Raising a lower bound with batches of operators: 8 electrons in 7 orbitals of ethenethiol with its C2–S bond stretched to 3.05 Å

Ethenethiol (C₂H₄S, SMILES C=CS, with its heavy atoms numbered from the left), with its C2–S bond stretched from 1.75 to 3.05 Å. Bond lengths in Å: C1–C2 1.32; C1–H4 1.08. We keep 8 electrons in 7 atom-centred combinations of RHF/6-31G* orbitals, and freeze the other 24. They are 1 = sp(C1→H4), 2 = s(H4), 3 = pz(C1), 4 = pz(C2), 5 = pz(S), 6 = sp(C2→S), 7 = p(S→C2).

Let a_p and b_p remove an up and a down electron from orbital p, and E_pq = a_p†a_q + b_p†b_q. Then H = Σ h_pq E_pq + ½ Σ (pq|rs) (E_pq E_rs − δ_qr E_ps) is defined by these rounded integrals, with h_pq = h_qp and (pq|rs) = (qp|rs) = (rs|pq). Any others are set to zero. That can drop small repulsion integrals. With that and the rounding, this H is only a model of the active space. Energies are in millihartree.
h11 = −2558, h22 = −2091, h33 = −2355, h44 = −2243, h55 = −1994, h66 = −2337, h77 = −2074, h12 = −434, h16 = −63, h17 = 14, h26 = 22, h27 = −7, h34 = −119, h45 = −4, h67 = −50
(11|11) = 821, (11|22) = 506, (11|33) = 613, (11|44) = 319, (11|55) = 131, (11|66) = 310, (11|77) = 152, (22|22) = 825, (22|33) = 378, (22|44) = 230, (22|55) = 129, (22|66) = 231, (22|77) = 143, (33|33) = 613, (33|44) = 338, (33|55) = 129, (33|66) = 315, (33|77) = 150, (44|44) = 618, (44|55) = 166, (44|66) = 545, (44|77) = 199, (55|55) = 463, (55|66) = 189, (55|77) = 402, (66|66) = 627, (66|77) = 232, (77|77) = 450
(12|12) = 15, (13|13) = 64, (14|14) = 2, (16|16) = 3, (23|23) = 4, (34|34) = 6, (36|36) = 2, (46|46) = 37, (57|57) = 26, (67|67) = 6
(11|12) = 3, (11|16) = −15, (11|26) = −3, (11|27) = −3, (11|34) = −18, (11|67) = −7, (22|12) = 25, (22|16) = −8, (22|26) = −10, (22|34) = −6, (33|12) = −12, (33|16) = −4, (33|27) = −3, (33|34) = −10, (33|67) = −8, (44|12) = −6, (44|26) = 7, (44|27) = −3, (44|34) = −9, (44|45) = −3, (44|67) = −16, (55|16) = −2, (55|17) = 2, (55|67) = −5, (66|12) = −5, (66|16) = −5, (66|26) = 8, (66|27) = −2, (66|34) = −12, (66|67) = −13, (77|16) = −3, (77|17) = 2, (77|26) = 2, (77|34) = −2
(13|14) = −7, (13|23) = 2, (13|37) = −4, (13|46) = 3, (36|46) = −3, (46|57) = 2

E₀ is the lowest energy of this finite-basis H for 8 electrons with total spin 0. ⟨H⟩ is linear in the moments γ_pq = ⟨E_pq⟩ and Γ(pq|rs) = ⟨E_pq E_rs⟩ − δ_qr γ_ps, the spin-free one- and two-electron reduced density matrices (RDMs). As H is real, we can take the state to be real, with γ_pq = γ_qp and Γ(pq|rs) = Γ(rs|pq) = Γ(qp|sr). Minimizing ⟨H⟩ over all values of the moments that meet a chosen set of necessary conditions is a semidefinite program, and gives a lower bound (the variational 2-RDM method, or bootstrap).

Our operators are the excitations E_pq, the triplet excitations M_pq = √6 b_p†a_q, the singlet pairs S_pq = b_q a_p + b_p a_q, the triplet pairs T_pq = √6 a_q a_p, the hole pairs S† and T†, and c_p = √2 a_p and c†. The square roots only clear fractions. Averaging a state over all directions of its spin leaves γ and Γ unchanged, so we always do so, for trial states too. Then γ and Γ determine the averages of our operators' products.

The N-representability conditions that we impose are:
- Sum rules, two for the number of electrons and one for the total spin: Σ γ_pp = 8, Σ_r Γ(pq|rr) = 7γ_pq and Σ_r Γ(pr|rq) = −2γ_pq.
- Box bounds: 0 ≤ γ_pp ≤ 2, 0 ≤ Γ(pp|qq) ≤ 4, and any other γ is within ±1 and Γ within ±2.
- ⟨A†A⟩ ≥ 0 for each single operator A above.
- The square O†O has ⟨O†O⟩ ≥ 0 for every real combination O of the operators in a chosen basis, so that their moment matrix ⟨A†B⟩ is positive semidefinite. It has a block for each type of operator, and the constant 1 counts as type E. Complete blocks give the P (S, T), Q (S†, T†) and G (E, M) conditions.

This H is small enough to diagonalize, so we do that first. To make a trial state, we take the main kets of the exact lowest state, and optimize and round their amplitudes. This trial state, which we don't normalize, gives an upper bound. In its kets, pq creates the singlet pair a_p†b_q† + a_q†b_p†, and pp creates a_p†b_p†.
ψ = 20|12 34 55 67⟩ + 19|11 34 55 67⟩ + 14|22 34 55 67⟩ + 13|11 34 55 77⟩ + 13|12 33 55 67⟩ + 13|12 34 55 77⟩ + 12|11 33 55 67⟩ + 12|11 44 55 67⟩ + 12|12 44 55 67⟩ + 11|11 44 55 77⟩ + 10|12 44 55 77⟩ + 10|22 33 55 67⟩ + 9|22 34 55 77⟩ + 8|22 44 55 67⟩ + 7|11 33 55 77⟩ + 7|12 33 55 77⟩ + 7|12 34 55 66⟩ + 6|11 34 55 66⟩ + 6|12 33 55 66⟩ + 6|22 44 55 77⟩ + 5|11 33 55 66⟩ + 5|22 33 55 66⟩ + 5|22 33 55 77⟩ + 5|22 34 55 66⟩ + 4|11 44 55 66⟩ + 4|12 44 55 66⟩ + 3|22 44 55 66⟩ − 2|11 27 34 55⟩ + 2|11 37 46 55⟩ + 2|12 37 46 55⟩ + 2|16 33 55 77⟩ + 2|16 34 55 77⟩ − 2|17 33 55 66⟩ − 2|17 34 55 66⟩ + 2|26 33 55 77⟩ + 2|26 34 55 77⟩ − 2|27 33 55 66⟩ − 2|27 34 55 66⟩ − |11 27 44 55⟩ + |13 24 55 67⟩ + |17 22 34 55⟩ + |22 37 46 55⟩
Its energy is U ≈ −11362.834, and its correlation energy, counted from the determinant of its most occupied natural orbitals, is 92. The orbitals hold 1.12, 0.87, 1.01, 0.99, 2.00, 0.87 and 1.14 electrons. By the gap we mean U minus the lower bound, and by a gain or loss a rise or fall of the lower bound. We also solve with complete blocks beforehand, and use that bound and E₀ to judge our progress and decide when to stop.

We start from 67 operators, and add 13 by a quick search that, after each solve, takes the candidate with the highest estimated gain per operator. That gives this basis:
Complete blocks: c, c†
Block E: 1, E11, E12, E13, E16, E21, E22, E26, E27, E31, E33, E34, E43, E44, E46, E55, E57, E62, E64, E66, E67, E71, E73, E76, E77
Block M: M11, M12, M21, M22, M33, M34, M43, M44, M55, M66, M67, M76, M77
Block S: S11, S12, S22, S26, S33, S34, S44, S45, S55, S66, S67, S77
Block S†: S11†, S12†, S22†, S33†, S34†, S44†, S55†, S66†, S67†, S77†
Block T: T12, T34, T67
Block T†: T12†, T34†, T67†
The bound is then −11419.7.

For a large molecule, one solve for each operator is too slow, so here we add batches of up to 6. A candidate is an operator or small group that would give its block a negative eigenvalue at the minimizer, and its square is that of the lowest eigenvector. In each round we shortlist up to 80 candidates, by cheap estimates that use ψ. Choices are made before rounding, and ties or very near ties are broken arbitrarily. Gains, losses and computed bounds follow from the rounded gaps, so a very small gain or loss shows as zero. Moments, matrix entries, weights and other diagnostics are each rounded from unrounded values, so they can disagree in the last digits, or show as zero when small. Numbers are computed in floating point unless they are called proved. Proved bounds are rounded outwards, and the windows between them come from the printed numbers, as do percentages. By the minimizer we mean the optimal moments, taken near their analytic centre if they aren't unique.

If a square averages to −v at the minimizer, forcing it up to zero should raise the bound by about kv²/2, where k is its stiffness. A new operator often gains more than that, since it allows other squares too. One extra solve gives the stiffness of every square: 1/k = gᵀ(∇²Φ)⁻¹g, where g is the gradient of that average with respect to the independent moments, and Φ = −μ Σ log det is the interior-point solver's barrier, summed over the blocks and scalar inequalities, at the central path's point with μ = gap/200.

Candidates can overlap, if they push the minimizer the same way. With C_ij = g_iᵀ(∇²Φ)⁻¹g_j, the overlap of two is C_ij/√(C_ii C_jj), and a batch's joint estimate is the maximum of w·v − wᵀCw/2 over weights w ≥ 0. We fill batches in several ways: by violation per operator, by estimate per operator, by whatever adds most to the joint estimate per operator, and by estimate within each of the two most promising blocks, if that gives a full batch that is new. To offset the factors √6, we divide the violations in blocks M, T and T† by 3 before comparing them. We then solve again for each batch and keep the best. The gains of single candidates and pairs are shown only for comparison, and the pairs are mostly those with the lowest and highest overlaps.

The dual solution is a certificate: it writes ⟨H⟩ as the bound plus nonnegative terms, such as weighted squares. A term's slack is its value in ψ, so the slacks add up to the gap and show where the bound, or ψ, falls short. In a tight certificate, an operator's square can therefore have a large weight only if the operator nearly annihilates ψ. A certificate's split into squares isn't unique, so squares that we quote in different places can come from different splits.

Round 1. The gap is 56.9.
Slack in each block or other part of the certificate, leaving out any that rounds to zero: E 22, M 7, S 5, S† 3, c 13, c† 7.
Terms with most slack, taking at most one from each block: the square of c2 − 0.98 c1 + 0.48 c6 − 0.15 c7 with weight 119 has 13; the square of c1† + 0.83 c2† + 0.31 c6† + … with weight 72 has 6; the square of E73 − 0.98 E46 − 0.81 E13 − 0.8 E31 + … with weight 4.9 has 6.
The off-diagonal moments that lower the minimizer's energy most, relative to ψ, are γ16 = 0.34 (0.10 in ψ; coefficient −126 in ⟨H⟩, counting every term with this moment), Γ(13|31) = −0.72 (−0.58 in ψ; coefficient 64 in ⟨H⟩) and Γ(46|64) = −0.61 (−0.49 in ψ; coefficient 37 in ⟨H⟩).
The candidates in any of the batches:
add | lowest eigenvector of the enlarged matrix | eigenvalue −v | eigenvector's square in ψ | k | kv²/2 | gain
E17 | 0.7 E17 − 0.3 E66 − 0.3 E76 + 0.3 E77 + … | −0.55 | 0.10 | 8.4 | 1.3 | 1.6
E53 | 0.7 E53 − 0.5 E44 − 0.4 E34 + 0.1 E77 + … | −0.81 | 0.019 | 0.46 | 0.2 | 2.1
E61 | 0.6 E61 − 0.5 E66 − 0.3 E62 − 0.3 E43 + … | −0.52 | 0.15 | 24 | 3.2 | 21.9
E72 | 0.6 E72 − 0.3 E11 − 0.3 E21 + 0.3 E77 + … | −0.55 | 0.12 | 10 | 1.5 | 6.9
M53 | 0.7 M53 + 0.5 M34 + 0.4 M44 − 0.1 M66 + … | −2.1 | 0.07 | 0.48 | 1.1 | 1.7
M54 | 0.7 M54 + 0.6 M34 + 0.4 M44 − 0.2 M55 + … | −2.0 | 0.01 | 0.46 | 0.9 | 1.7
S16 | 0.6 S16 − 0.5 S66 − 0.4 S77 − 0.3 S26 + … | −0.68 | 0.16 | 3.3 | 0.8 | 8.2
S16† | 0.7 S77† − 0.6 S16† − 0.3 S11† + 0.3 S67† + … | −0.70 | 0.17 | 2.2 | 0.5 | 5.1
S17† | 0.6 S17† + 0.5 S77† − 0.4 S22† − 0.3 S12† + … | −0.50 | 0.24 | 4.8 | 0.6 | 1.2
S26† | 0.6 S26† + 0.5 S34† + 0.4 S33† + 0.4 S44† + … | −0.49 | 0.21 | 1.0 | 0.1 | 0.2
S27† | 0.6 S12† + 0.5 S22† + 0.4 S77† + 0.4 S27† + … | −0.11 | 0.10 | 4.8 | <0.1 | 0.3
S35† | 0.7 S35† + 0.4 S33† + 0.4 S55† + 0.3 S34† + … | −0.29 | 0.004 | 0.090 | <0.1 | 0.1
S45† | 0.7 S45† − 0.5 S34† − 0.4 S33† − 0.2 S44† + … | −1.5 | 0.01 | 3.9 | 4.4 | 2.7
T16 | T12 + 0.2 T16 + 0.04 T67 | −0.094 | 0.059 | 240 | 1.1 | 2.9
T26 | 0.8 T12 − 0.5 T67 + 0.3 T26 + … | −0.13 | 0.058 | 65 | 0.5 | 4.3
T16† | 0.9 T12† + 0.4 T67† + 0.3 T16† + … | −0.12 | 0.068 | 95 | 0.7 | 2.2
T17† | 0.9 T12† − 0.4 T17† + 0.1 T67† + … | −0.31 | 0.12 | 17 | 0.8 | 1.4
T26† | 0.9 T12† − 0.4 T67† − 0.3 T26† + … | −0.24 | 0.10 | 110 | 3.2 | 12.9
T27† | 0.9 T12† + 0.3 T27† + 0.1 T67† + … | −0.12 | 0.061 | 38 | 0.3 | 0.4
T56†, T57† | 0.7 T57† + 0.7 T56† | −0.072 | 0 | 130 | 0.3 | 0.6
Some pairs of them:
one | other | overlap | gain from both
E53 | M53 | −0.65 | 2.3
E53 | M54 | 0.81 | 2.2
E61 | E72 | 0.68 | 24.2
M54 | T26 | 0.01 | 5.8
The batches:
filled by | candidates | sum of estimates | joint estimate | gain
most violated | S45†; E53; M53; S16†; S16; M54 | 7.9 | 5.8 | 23.1
highest estimates | S45†; E61; T26†; E72; E17; T16 | 14.7 | 13 | 31.8
best joint estimate | S45†; E61; T26†; T26; T16†; T17† | 12.8 | 15 | 26.5
block T† only | T26†; T17†; T16†; T27†; T56†, T57† | 5.3 | 6.3 | 13.7
block S† only | S45†; S17†; S16†; S26†; S27†; S35† | 5.6 | 5.6 | 14.3
We keep E17, E61, E72, S45†, T16 and T26†. The operator E61 − 1.1 E62 takes an electron from the antibonding combination of sp(C1→H4) and s(H4), φ1 − 1.1φ2 (where φ_p is orbital p), which holds only 0.020 electrons. So its square averages to only 0.028 in ψ, against 0.64 for E61 alone. The new certificate has E61 in the square of E11 + 0.77 E22 + 0.41 E61 − 0.3 E62 − 1.8 + …, with weight 98.

Round 2. The gap is 25.08.
Slack by part: E 14.0, M 5.0, S 2.0, S† 1.9, T 1.5, T† 0.6, c† 0.1.
Terms with most slack: the square of E73 − 0.91 E46 − 0.77 E13 − 0.77 E31 + … with weight 5.1 has 6; the square of M12 − 0.98 M11 − 0.6 M21 + 0.27 M22 + … with weight 36 has 2.0.
Off the diagonal, the energy is lowered most by γ16 = 0.16 (0.10 in ψ; coefficient −126 in ⟨H⟩), Γ(13|31) = −0.68 (−0.58 in ψ; coefficient 64 in ⟨H⟩), Γ(46|64) = −0.61 (−0.49 in ψ; coefficient 37 in ⟨H⟩) and Γ(13|13) = −0.06 (0.00 in ψ; coefficient 64 in ⟨H⟩).
The candidates in any of the batches:
add | eigenvector | −v | in ψ | k | kv²/2 | gain
E24 | 0.7 E13 + 0.5 E24 + 0.3 E46 + 0.3 E64 + … | −0.15 | 0.13 | 0.89 | 0.01 | 0.12
E37 | 0.7 E46 − 0.4 E73 + 0.4 E31 + 0.3 E37 + … | −0.015 | 0.22 | 250 | 0.03 | 0.06
E42 | 0.6 E31 + 0.6 E42 + 0.4 E46 + 0.2 E64 + … | −0.14 | 0.14 | 0.38 | <0.01 | 0.14
S16 | 0.5 S16 − 0.5 S26 + 0.4 S34 − 0.3 S44 + … | −0.21 | 0.025 | 0.072 | <0.01 | 0.77
S17 | 0.6 S33 + 0.5 S26 − 0.5 S17 − 0.3 S34 + … | −0.18 | 0.080 | 0.24 | <0.01 | 0.14
S17† | 0.7 S33† − 0.5 S17† + 0.3 S34† + 0.3 S11† + … | −0.15 | 0.10 | 0.21 | <0.01 | 0.09
S26† | 0.8 S45† + 0.4 S26† + 0.3 S55† + 0.2 S44† + … | −0.17 | 0.11 | 2.6 | 0.04 | 0.32
T26 | 0.6 T26 − 0.6 T16 + 0.5 T67 + 0.3 T12 + … | −0.038 | 0.020 | 130 | 0.09 | 0.35
T27 | 0.9 T12 + 0.3 T16 − 0.2 T34 − 0.2 T27 + … | −0.025 | 0.030 | 4.3 | <0.01 | 0.73
T36, T37, T46, T47 | 0.6 T46 − 0.5 T47 − 0.5 T36 + 0.4 T37 | −0.13 | 0.031 | 31 | 0.26 | 0.29
T15†, T25† | 0.7 T15† + 0.7 T25† | −0.027 | 0 | 140 | 0.05 | 0.09
T16† | 0.7 T34† − 0.5 T16† − 0.4 T26† − 0.2 T67† + … | −0.025 | 0.018 | 56 | 0.02 | 0.03
T27† | 0.9 T12† + 0.3 T67† − 0.2 T26† − 0.06 T27† + … | −0.0017 | 0.013 | 160 | <0.01 | 0.04
T35† | 0.7 T34† + 0.7 T35† − 0.1 T67† + 0.04 T12† + … | −0.11 | 0.005 | 0.040 | <0.01 | 0.00
T45† | 0.7 T45† + 0.7 T67† + 0.2 T34† + 0.03 T12† + … | −0.21 | 0.006 | 0.42 | 0.01 | 0.24
Some pairs of them:
one | other | overlap | gain from both
E24 | E42 | 0.79 | 0.52
E24 | S26† | 0.03 | 0.44
E42 | T27 | 0.32 | 0.84
T27 | T27† | −0.98 | 0.74
The batches:
filled by | candidates | sum of estimates | joint estimate | gain
most violated | S16; S17; S26†; E24; S17†; E42 | 0.05 | 0.06 | 2.18
highest estimates | T26; T36, T37, T46, T47; S26† | 0.39 | 0.36 | 0.82
best joint estimate | T26; T36, T37, T46, T47; E37 | 0.38 | 0.58 | 0.99
block T only | T26; T36, T37, T46, T47; T27 | 0.35 | 0.34 | 1.40
block T† only | T15†, T25†; T16†; T45†; T35†; T27† | 0.08 | 0.08 | 0.65
We keep E24, E42, S16, S17, S17† and S26†. To see why E13 and E24 go together, note that E13|12 33 55 67⟩ = −E24|11 34 55 67⟩. These kets have amplitudes 13 and 19 in ψ, so they cancel in E13 + 0.68 E24. Its square averages to 0.078 in ψ, against 0.43 for E13 alone. The new certificate has E24 in the square of E13 − 0.58 E42 + 0.52 E24 + 0.49 E64 + …, with weight 6.0.

Round 3. The gap is 22.90.
The candidates in any of the batches:
add | eigenvector | −v | in ψ | k | kv²/2 | gain
E14 | 0.6 E14 + 0.5 E73 − 0.5 E13 + 0.4 E24 + … | −0.19 | 0.23 | 0.18 | <0.01 | 0.12
E23 | 0.6 E13 + 0.5 E23 − 0.4 E73 − 0.4 E24 + … | −0.24 | 0.21 | 0.26 | 0.01 | 0.06
E32 | 0.6 E46 − 0.5 E32 + 0.5 E31 − 0.4 E42 + … | −0.19 | 0.16 | 0.15 | <0.01 | 0.03
E37 | 0.6 E46 − 0.4 E73 + 0.4 E31 + 0.3 E37 + … | −0.020 | 0.074 | 40 | 0.01 | 0.11
E41 | 0.6 E46 − 0.5 E42 + 0.5 E41 + 0.4 E31 + … | −0.16 | 0.18 | 0.26 | <0.01 | 0.09
E51 | 0.7 E57 + 0.7 E51 − 0.1 E31 + 0.06 E64 + … | −0.19 | 0.010 | 0.11 | <0.01 | 0.00
E74 | 0.5 E73 − 0.5 E74 − 0.5 E64 − 0.4 E13 + … | −0.20 | 0.27 | 0.27 | 0.01 | 0.15
S36, S46 | 0.9 S46 − 0.5 S36 | −0.026 | 0.052 | 370 | 0.13 | 0.22
S16† | 0.6 S16† + 0.4 S34† + 0.4 S26† + 0.4 S44† + … | −0.15 | 0.014 | 18 | 0.20 | 0.64
S56†, S57† | 0.8 S57† + 0.6 S56† | −0.028 | 0 | 390 | 0.15 | 0.42
T26 | 0.6 T34 − 0.5 T16 + 0.5 T26 + 0.3 T67 + … | −0.093 | 0.020 | 16 | 0.07 | 0.34
T15†, T57† | 0.7 T57† + 0.7 T15† | −0.19 | 0 | 0.12 | <0.01 | 0.00
T16† | 0.5 T16† − 0.5 T67† − 0.5 T34† + 0.4 T26† + … | −0.046 | 0.021 | 130 | 0.14 | 0.28
T17† | 0.7 T67† + 0.5 T12† − 0.4 T34† + 0.2 T17† + … | −0.020 | 0.021 | 1.2 | <0.01 | 0.25
T35† | 0.7 T34† + 0.7 T35† − 0.08 T67† + 0.03 T12† + … | −0.13 | 0.005 | 0.036 | <0.01 | 0.00
T45† | 0.7 T45† + 0.6 T67† + 0.3 T34† + 0.04 T12† + … | −0.18 | 0.006 | 0.16 | <0.01 | 0.17
Some pairs of them:
one | other | overlap | gain from both
E23 | E32 | −0.55 | 2.61
E41 | S56†, S57† | 0.00 | 0.50
E51 | T15†, T57† | 0.97 | 0.00
S16† | T26 | 0.59 | 0.90
The batches:
filled by | candidates | sum of estimates | joint estimate | gain
most violated | E23; E74; E32; E14; E51; E41 | 0.02 | 0.04 | 4.34
highest estimates | S16†; T16†; S56†, S57†; T26; E37 | 0.57 | 0.43 | 1.47
best joint estimate | S16†; S56†, S57†; S36, S46; T16† | 0.62 | 0.52 | 1.26
block T† only | T16†; T45†; T15†, T57†; T35†; T17† | 0.14 | 0.14 | 0.73
We keep E14, E23, E32, E41, E51 and E74. The operator E23 + 1.1 E13 puts an electron into the bonding combination of s(H4) and sp(C1→H4), φ2 + 1.1φ1, which already holds 1.97 electrons. So its square averages to only 0.036 in ψ, against 0.59 for E23 alone. The new certificate has E23 in the square of E13 + 0.63 E23 − 0.39 E14 + 0.36 E31 + …, with weight 30.

Round 4. The gap is 18.56.
The candidates in any of the batches:
add | eigenvector | −v | in ψ | k | kv²/2 | gain
E37 | 0.5 E37 + 0.4 E32 + 0.4 E46 + 0.4 E42 + … | −0.14 | 0.038 | 2.6 | 0.03 | 0.73
E52 | 0.7 E52 − 0.5 E57 + 0.4 E42 − 0.2 E41 + … | −0.18 | 0.007 | 0.13 | <0.01 | 0.20
E53 | 0.7 E53 − 0.3 E21 − 0.3 E12 + 0.3 E22 + … | −0.14 | 0.023 | 0.062 | <0.01 | 0.00
E54 | 0.8 E54 + 0.4 E12 + 0.3 E21 − 0.2 E22 + … | −0.17 | 0.041 | 0.063 | <0.01 | 0.00
M17 | 0.5 M34 − 0.5 M43 + 0.5 M44 − 0.2 M17 + … | −0.067 | 0.073 | 91 | 0.20 | 0.44
M71 | 0.5 M76 + 0.5 M34 + 0.4 M44 − 0.2 M71 + … | −0.037 | 0.035 | 190 | 0.13 | 0.29
S16† | 0.6 S16† + 0.5 S34† + 0.4 S33† + 0.4 S26† + … | −0.13 | 0.015 | 39 | 0.33 | 0.71
S25†, S57† | 0.7 S57† − 0.7 S25† | −0.14 | 0 | 18 | 0.18 | 0.15
S35† | 0.7 S35† − 0.5 S55† + 0.3 S44† + 0.2 S34† + … | −0.11 | 0.005 | 0.019 | <0.01 | 0.04
T17 | 0.7 T12 − 0.6 T34 + 0.3 T16 − 0.2 T17 + … | −0.038 | 0.040 | 280 | 0.20 | 0.68
T26 | 0.6 T34 − 0.5 T16 + 0.5 T26 + 0.2 T67 + … | −0.12 | 0.018 | 57 | 0.41 | 0.54
T27 | 0.8 T12 − 0.5 T34 + 0.3 T16 − 0.2 T27 + … | −0.028 | 0.040 | 540 | 0.21 | 0.71
T37, T46, T47 | 0.8 T47 − 0.5 T37 − 0.4 T46 | −0.031 | 0.092 | 230 | 0.11 | 0.12
Some pairs of them:
one | other | overlap | gain from both
E54 | S35† | 0.15 | 0.04
M17 | S25†, S57† | −0.16 | 0.67
S16† | T17 | 0.44 | 1.23
T17 | T27 | 0.75 | 0.83
The batches:
filled by | candidates | sum of estimates | joint estimate | gain
most violated | E52; E54; E37; E53; S16†; S35† | 0.36 | 0.37 | 2.29
highest estimates | T26; S16†; T27; M17; T17; M71 | 1.48 | 0.91 | 2.40
best joint estimate | T26; M17; M71; S25†, S57†; S16† | 1.25 | 1.1 | 1.88
block T only | T26; T27; T17; T37, T46, T47 | 0.93 | 0.60 | 1.20
We keep M17, M71, S16†, T17, T26 and T27.

Round 5. The gap is 16.16.
Slack by part: E 8.1, M 3.0, S 1.8, S† 1.4, T 1.2, T† 0.6, c† 0.1.
Terms with most slack: the square of E44 + 0.69 E66 − 0.36 E43 − 0.75 + … with weight 175 has 2.4; the square of M44 − 0.77 M43 + 0.67 M34 + 0.45 M12 + … with weight 25 has 1.7.
Off the diagonal, the energy is lowered most by γ16 = 0.14 (0.10 in ψ; coefficient −126 in ⟨H⟩), Γ(46|64) = −0.60 (−0.49 in ψ; coefficient 37 in ⟨H⟩) and Γ(13|31) = −0.62 (−0.58 in ψ; coefficient 64 in ⟨H⟩).
The candidates in any of the batches:
add | eigenvector | −v | in ψ | k | kv²/2 | gain
E52 | 0.7 E52 + 0.5 E42 − 0.3 E57 + 0.2 E31 + … | −0.12 | 0.010 | 0.059 | <0.01 | 0.03
E53 | 0.7 E53 − 0.3 E21 − 0.3 E12 + 0.3 E22 + … | −0.12 | 0.021 | 0.055 | <0.01 | 0.00
E54 | 0.8 E54 + 0.4 E12 + 0.3 E21 − 0.2 E22 + … | −0.15 | 0.037 | 0.057 | <0.01 | 0.00
E63 | 0.5 E64 − 0.5 E13 − 0.4 E63 + 0.4 E74 + … | −0.093 | 0.021 | 0.37 | <0.01 | 0.58
M54 | 0.7 M54 + 0.3 M44 − 0.3 M66 − 0.3 M76 + … | −0.29 | 0.025 | 0.017 | <0.01 | 0.03
S27 | 0.5 S27 − 0.4 S44 + 0.4 S34 − 0.4 S17 + … | −0.024 | 0.014 | 11 | <0.01 | 0.08
S35 | 0.7 S44 − 0.4 S45 − 0.4 S34 + 0.4 S35 + … | −0.058 | 0.050 | 0.034 | <0.01 | 0.00
S36, S37, S46, S47 | 0.7 S46 + 0.5 S37 − 0.4 S47 − 0.4 S36 | −0.10 | 0.027 | 140 | 0.70 | 1.10
S35† | 0.7 S35† − 0.6 S55† + 0.3 S44† + 0.2 S77† + … | −0.11 | 0.005 | 0.016 | <0.01 | 0.00
S56†, S57† | 0.8 S57† + 0.6 S56† | −0.025 | 0 | 800 | 0.25 | 0.44
T35 | T34 − 0.09 T16 − 0.08 T35 + 0.06 T27 + … | −0.021 | 0.033 | 0.93 | <0.01 | 0.00
T36, T37, T46, T47 | 0.5 T46 − 0.5 T47 − 0.5 T36 + 0.5 T37 | −0.14 | 0.030 | 56 | 0.55 | 0.63
T45 | T34 − 0.2 T67 − 0.09 T16 − 0.06 T45 + … | −0.011 | 0.023 | 1.7 | <0.01 | 0.00
Some pairs of them:
one | other | overlap | gain from both
E53 | T45 | −0.35 | 0.06
M54 | S35 | 0.68 | 0.03
S36, S37, S46, S47 | T36, T37, T46, T47 | 0.64 | 1.10
S35† | T45 | −0.03 | 0.00
The batches:
filled by | candidates | sum of estimates | joint estimate | gain
most violated | E54; E52; E53; S35†; M54; E63 | 0.00 | <0.01 | 1.82
highest estimates | S36, S37, S46, S47; S56†, S57† | 0.95 | 1.2 | 2.01
best joint estimate | S36, S37, S46, S47; S56†, S57† | 0.95 | 1.2 | 2.01
block S only | S36, S37, S46, S47; S27; S35 | 0.70 | 0.75 | 1.18
block T only | T36, T37, T46, T47; T35; T45 | 0.55 | 0.56 | 0.63
We keep S36, S37, S46, S47, S56† and S57†. The operator S47 − S37 takes an electron from the antibonding combination of pz(C2) and pz(C1), φ4 − φ3, which holds only 0.09 electrons. So its square averages to only 0.11 in ψ, against 0.66 for S47 alone. The new certificate has S47 in the square of S46 − 0.53 S36 − 0.5 S47 + 0.43 S37, with weight 16, and its cross terms with S47 supply −16 of the coefficient −32 of Γ(44|67) in ⟨H⟩.

Round 6. The gap is 14.15.
The candidates in any of the batches:
add | eigenvector | −v | in ψ | k | kv²/2 | gain
E15 | 0.7 E13 − 0.5 E14 + 0.3 E23 + 0.2 E15 + … | −0.023 | 0.042 | 12 | <0.01 | 0.04
E52 | 0.7 E52 + 0.5 E42 − 0.3 E57 + 0.3 E31 + … | −0.11 | 0.010 | 0.055 | <0.01 | 0.03
E53 | 0.7 E53 − 0.3 E21 − 0.3 E12 + 0.3 E22 + … | −0.14 | 0.025 | 0.047 | <0.01 | 0.00
E54 | 0.8 E54 + 0.4 E12 + 0.4 E21 − 0.2 E22 + … | −0.14 | 0.035 | 0.045 | <0.01 | 0.04
E56 | 0.7 E56 − 0.5 E51 + 0.3 E46 − 0.1 E32 + … | −0.067 | 0.036 | 0.065 | <0.01 | 0.06
M26 | 0.6 M34 − 0.4 M55 − 0.3 M33 + 0.2 M26 + … | −0.029 | 0.033 | 3.7 | <0.01 | 0.09
M27 | 0.5 M17 + 0.5 M27 − 0.4 M34 − 0.4 M44 + … | −0.12 | 0.033 | 7.2 | 0.05 | 0.21
M45 | 0.6 M55 − 0.4 M44 + 0.4 M43 + 0.1 M45 + … | −0.042 | 0.069 | 0.40 | <0.01 | 0.00
M54 | 0.7 M54 + 0.3 M44 − 0.3 M76 − 0.3 M66 + … | −0.26 | 0.018 | 0.015 | <0.01 | 0.10
M61 | 0.5 M34 + 0.4 M43 + 0.3 M21 + 0.3 M61 + … | −0.068 | 0.054 | 0.081 | <0.01 | 0.28
M72 | 0.6 M72 − 0.5 M43 − 0.4 M71 + 0.4 M55 + … | −0.17 | 0.027 | 3.8 | 0.05 | 0.15
S14 | 0.7 S46 − 0.4 S36 + 0.4 S37 + 0.08 S14 + … | −0.0030 | 0.016 | 3100 | 0.01 | 0.04
S27 | 0.4 S27 − 0.4 S44 + 0.4 S34 − 0.4 S17 + … | −0.022 | 0.0090 | 16 | <0.01 | 0.07
S27† | 0.5 S17† + 0.5 S27† − 0.5 S33† − 0.3 S11† + … | −0.038 | 0.015 | 2.0 | <0.01 | 0.15
S35† | 0.7 S35† − 0.6 S55† + 0.3 S44† + 0.2 S45† + … | −0.11 | 0.004 | 0.015 | <0.01 | 0.14
T16† | 0.8 T67† − 0.5 T16† − 0.4 T26† + 0.04 T34† + … | −0.013 | 0.020 | 330 | 0.03 | 0.05
T17† | 0.8 T67† + 0.5 T12† − 0.3 T34† + 0.1 T17† + … | −0.0041 | 0.012 | 800 | 0.01 | 0.03
Some pairs of them:
one | other | overlap | gain from both
M27 | M72 | 0.85 | 0.36
M61 | T16† | 0.00 | 0.32
S27 | S27† | −0.56 | 0.15
T16† | T17† | 0.34 | 0.09
The batches:
filled by | candidates | sum of estimates | joint estimate | gain
most violated | E54; E53; E52; S35†; M54; E56 | 0.00 | <0.01 | 0.80
highest estimates | M72; M27; T16†; S14; T17†; S27 | 0.15 | 0.14 | 0.60
best joint estimate | M72; T16†; S14; S27; S27†; E15 | 0.09 | 0.15 | 0.52
block M only | M72; M27; M26; M54; M45; M61 | 0.10 | 0.06 | 1.06
We keep M26, M27, M45, M54, M61 and M72.

Round 7. The gap is 13.09.
The candidates in any of the batches:
add | eigenvector | −v | in ψ | k | kv²/2 | gain
E37 | 0.6 E46 + 0.5 E37 + 0.4 E57 − 0.3 E73 + … | −0.062 | 0.039 | 0.21 | <0.01 | 0.55
E53 | 0.7 E53 + 0.5 E44 − 0.2 E77 + 0.2 E33 + … | −0.10 | 0.017 | 0.11 | <0.01 | 0.06
E54 | 0.7 E54 + 0.4 E21 + 0.3 E11 − 0.3 E66 + … | −0.17 | 0.021 | 0.084 | <0.01 | 0.10
M53 | 0.7 M53 + 0.4 M44 − 0.3 M54 − 0.2 M66 + … | −0.15 | 0.013 | 0.014 | <0.01 | 0.25
S13 | 0.7 S46 − 0.4 S36 + 0.4 S37 + 0.07 S13 + … | −0.0022 | 0.013 | 4300 | 0.01 | 0.03
S14, S24 | 0.6 S24 − 0.5 S14 + 0.4 S36 − 0.3 S46 + … | −0.015 | 0.015 | 170 | 0.02 | 0.03
S27 | 0.6 S44 − 0.5 S27 − 0.5 S34 + 0.4 S17 + … | −0.026 | 0.010 | 51 | 0.02 | 0.07
S35† | 0.7 S35† + 0.4 S33† + 0.3 S45† + 0.3 S34† + … | −0.051 | 0.0061 | 0.017 | <0.01 | 0.19
T14, T15, T24, T25 | 0.6 T24 − 0.5 T25 − 0.5 T14 + 0.4 T15 | −0.032 | 0.044 | 0.038 | <0.01 | 0.00
T35 | T34 − 0.07 T35 + 0.06 T12 − 0.04 T26 + … | −0.013 | 0.024 | 1.4 | <0.01 | 0.00
T45 | T34 − 0.1 T67 − 0.1 T45 + 0.04 T17 + … | −0.036 | 0.046 | 120 | 0.08 | 0.19
T14†, T15† | T15† + 0.2 T14† | −0.042 | 0.051 | 10 | 0.01 | 0.02
T16† | 0.9 T67† − 0.3 T16† + 0.3 T34† − 0.2 T26† + … | −0.0067 | 0.017 | 670 | 0.02 | 0.04
T17† | T67† + 0.1 T17† + 0.05 T34† + 0.05 T12† + … | −0.0079 | 0.012 | 1100 | 0.03 | 0.05
T27† | T67† − 0.1 T34† − 0.1 T27† − 0.05 T12† + … | −0.0047 | 0.012 | 1300 | 0.01 | 0.03
T45† | 0.7 T45† − 0.7 T34† + 0.2 T67† + … | −0.20 | 0.005 | 3.8 | 0.08 | 0.08
Some pairs of them:
one | other | overlap | gain from both
E53 | M53 | −0.66 | 0.27
M53 | T14†, T15† | 0.01 | 0.27
T45 | T45† | 0.82 | 0.22
T17† | T27† | 0.59 | 0.06
The batches:
filled by | candidates | sum of estimates | joint estimate | gain
most violated | E54; E53; T45†; E37; S35†; M53 | 0.08 | 0.08 | 0.91
highest estimates | T45; T45†; T17†; S27; T16†; T27† | 0.24 | 0.13 | 0.33
best joint estimate | T45; T17†; S27; S14, S24; S13 | 0.16 | 0.15 | 0.32
block T† only | T45†; T17†; T16†; T27†; T14†, T15† | 0.15 | 0.11 | 0.20
block T only | T45; T35; T14, T15, T24, T25 | 0.08 | 0.08 | 0.19
We keep E37, E53, E54, M53, S35† and T45†. Note that E46|12 33 55 67⟩ = −E37|12 34 55 77⟩. These kets have amplitudes 13 and 13 in ψ, so they cancel in E46 + E37. Its square averages to 0.13 in ψ, against 0.38 for E46 alone. The new certificate has E37 in the square of E73 + 0.6 E64 − 0.55 E46 + 0.5 E13 − 0.47 E37 + …, with weight 10, and its cross terms with E37 supply −4.4 of the coefficient −8 of Γ(13|73) in ⟨H⟩.

With 42 operators added, the bound is −11375.01 and the gap is 12.18. We stop here, because little is left to gain in this way.

To judge what completing one block would gain, we can add up kv²/2 over the negative eigenvectors that it would have at the last minimizer:
block | lowest eigenvalue | Σ kv²/2 | gain
E | −0.060 | 0.03 | 0.88
M | −0.093 | 0.01 | 0.52
S | −0.049 | <0.01 | 0.18
S† | −0.076 | <0.01 | 0.19
T | −0.011 | 0.01 | 0.15
T† | −0.051 | <0.01 | 0.54
Completing every block, which gives all of P, Q and G, would leave a gap of 10.65. Adding the T1 and T2 conditions as well, ⟨O†O + OO†⟩ ≥ 0 for every cubic O, would leave 4.29.

Call an orbital full if it holds over 1.5 electrons in ψ, empty if under 0.5, and otherwise half-full. This is what the bound loses when a whole class of operators is taken out of the basis, leaving aside the constant and any linear operators:
block | takes electrons from | puts them into | operators | loss
E | half-full | half-full | 33 | 792
E | half-full | full | 4 | 3.87
E | full | full | 1 | 0.00
M | half-full | half-full | 18 | 12.93
M | full | half-full | 1 | 0.21
M | half-full | full | 2 | 0.34
M | full | full | 1 | 0.00
S | half-full, half-full | – | 16 | 7.12
S | full, half-full | – | 1 | 0.11
S | full, full | – | 1 | 0.00
S† | – | half-full, half-full | 12 | 28.7
S† | – | full, half-full | 4 | 0.97
S† | – | full, full | 1 | 24.2
T | half-full, half-full | – | 7 | 1.05
T† | – | half-full, half-full | 4 | 0.08
T† | – | full, half-full | 1 | 0.08

The sum-of-squares certificate for the conditions that we chose, rounded to rational numbers and verified in exact arithmetic, proves E₀ ≥ −11375.01. These are some of its main squares:
weight | operator | slack
446 | E11 + 0.44 E33 + 0.31 E22 − 1.75 + … | 1.3
293 | E22 + 0.47 E12 − 0.38 E21 − 0.84 + … | 0.7
197 | E44 + 0.51 E66 + 0.23 E33 − 1.44 + … | 1.0
90 | M11 + 0.48 M21 − 0.43 M12 + 0.22 M22 + … | 0.8
42 | S12† + 0.85 S11† + 0.41 S22† + 0.21 S33† + … | 0.4
27 | M44 − 0.56 M76 − 0.53 M43 + 0.49 M22 + … | 0.8
The operator E22 − 0.9 E21 takes an electron from the antibonding combination of s(H4) and sp(C1→H4), φ2 − 0.9φ1, which holds only 0.020 electrons. So its square averages to only 0.052 in ψ, against 1.2 for E22 alone.

With the trial state, we have proved −11375.01 ≤ E₀ ≤ −11362.83, a window of 12.18, or 13% of ψ's correlation energy. Our earlier diagonalization gave E₀ ≈ −11366.83, so the lower bound is off by 8.18 and the upper by 4.00.